The size of the ground state of a sum of two powers, from energies alone

In the continuum in three dimensions, H = −∇² + V(r) (ħ = 1, mass ½), with V(r) = r⁴ + 0.2√r. Without its wavefunction, bound the ground state's kinetic energy ⟨T⟩, ⟨r²⟩, ⟨1/r⟩, the probability P of r < 0.6, and the polarizability α, defined by the second-order shift −½αF² under a potential Fz. Each gap is relative to the middle of its interval.

Bounds are rounded outwards (lower ones down, upper ones up), and the least transition energy Δ is rounded down. Gaps and other percentages come from the printed numbers.

Validated node counts give 3.983424 < E < 3.983425 for the ground state, and put the lowest p level above 7.316169. So every dipole transition costs at least Δ = 3.33274. The Thomas–Reiche–Kuhn sum Σ(Eₙ − E)|⟨n|z|0⟩|² = 1 then gives ⟨r²⟩ ≤ 3/Δ ≤ 0.90017 and ⟨T⟩ ≥ 3Δ/4 ≥ 2.4995 (Bertlmann–Martin).

For any f, the ground-state energy E(δ) of H + δf is concave in δ, with slope ⟨f⟩ at 0. So ⟨f⟩ lies between (E(δ) − E)/δ and (E − E(−δ))/δ, which need only lower bounds on E(±δ) and the upper bound on E. A numerical wavefunction was used to choose the size of δ, but any δ gives valid bounds.

For f = T, which changes the mass:
δ | E(δ) above | lower | E(−δ) above | upper | gap
0.1 | 4.23416 | 2.507 | 3.72407 | 2.594 | 3.4%
0.02 | 4.034225 | 2.540 | 3.932280 | 2.558 | 0.71%
0.004 | 3.993611 | 2.5465 | 3.973223 | 2.5505 | 0.16%

For f = r²:
δ | E(δ) above | lower | E(−δ) above | upper | gap
0.5 | 4.41755 | 0.868 | 3.52080 | 0.926 | 6.5%
0.1 | 4.07240 | 0.889 | 3.89331 | 0.902 | 1.5%
0.02 | 4.001309 | 0.8942 | 3.965494 | 0.8966 | 0.27%

For f = 1/r:
δ | E(δ) above | lower | E(−δ) above | upper | gap
0.2 | 4.26451 | 1.405 | 3.69705 | 1.432 | 1.9%
0.04 | 4.040056 | 1.4157 | 3.926581 | 1.4211 | 0.38%
0.008 | 3.994767 | 1.4177 | 3.972072 | 1.4192 | 0.11%

For P, f is 1 inside r = 0.6 and 0 outside:
δ | E(δ) above | lower | E(−δ) above | upper | gap
1 | 4.1987 | 0.215 | 3.7440 | 0.240 | 11%
0.2 | 4.028336 | 0.2245 | 3.937552 | 0.2294 | 2.2%
0.04 | 3.992483 | 0.2264 | 3.974327 | 0.2275 | 0.48%

From ⟨T⟩ ≤ 2.5505, Heisenberg's inequality gives ⟨r²⟩ ≥ 2.25/⟨T⟩ ≥ 0.88217, and its Coulomb version gives ⟨1/r⟩ ≤ √⟨T⟩ ≤ 1.5971. The first is exact for a Gaussian and the second for an exponential. At the uncertified true values, ⟨T⟩ ≈ 2.5485, ⟨r²⟩ ≈ 0.89539 and ⟨1/r⟩ ≈ 1.4184, these two inequalities miss by 1.4% and 13%, while the sum rule misses ⟨r²⟩ by 0.53% and ⟨T⟩ by 1.9%.

Altogether 0.8942 ≤ ⟨r²⟩ ≤ 0.8966. Since α = 2Σ|⟨n|z|0⟩|²/(Eₙ − E), Cauchy–Schwarz with the sum rule gives α ≥ ⟨r²⟩²/4.5 ≥ 0.1776 (Kirkwood), and replacing each denominator by Δ gives α ≤ 2⟨r²⟩/(3Δ) ≤ 0.1794.

The same steps for other parameters, each with its own small δ:
- V = r⁴ + √r has Δ = 3.4299 and 2.572 ≤ ⟨T⟩ ≤ 2.614, so 0.8607 ≤ ⟨r²⟩ ≤ 0.8747, which miss the uncertified 0.87096 by 1.2% and 0.43%. Concavity gives ⟨r²⟩ ≥ 0.8698, so 0.168 ≤ α ≤ 0.171.
- V = r⁴ + 4√r has Δ = 3.812 and 2.859 ≤ ⟨T⟩ ≤ 2.877, so 0.7820 ≤ ⟨r²⟩ ≤ 0.787, which miss the uncertified 0.78585 by 0.49% and 0.15%. Concavity gives ⟨r²⟩ ≥ 0.7849, so 0.136 ≤ α ≤ 0.138.
- V = r⁴ + 15√r has Δ = 5.3982 and 4.048 ≤ ⟨T⟩ ≤ 4.083, so 0.5510 ≤ ⟨r²⟩ ≤ 0.5558, which miss the uncertified 0.55468 by 0.66% and 0.20%. Concavity gives ⟨r²⟩ ≥ 0.5537, so 0.0681 ≤ α ≤ 0.0687.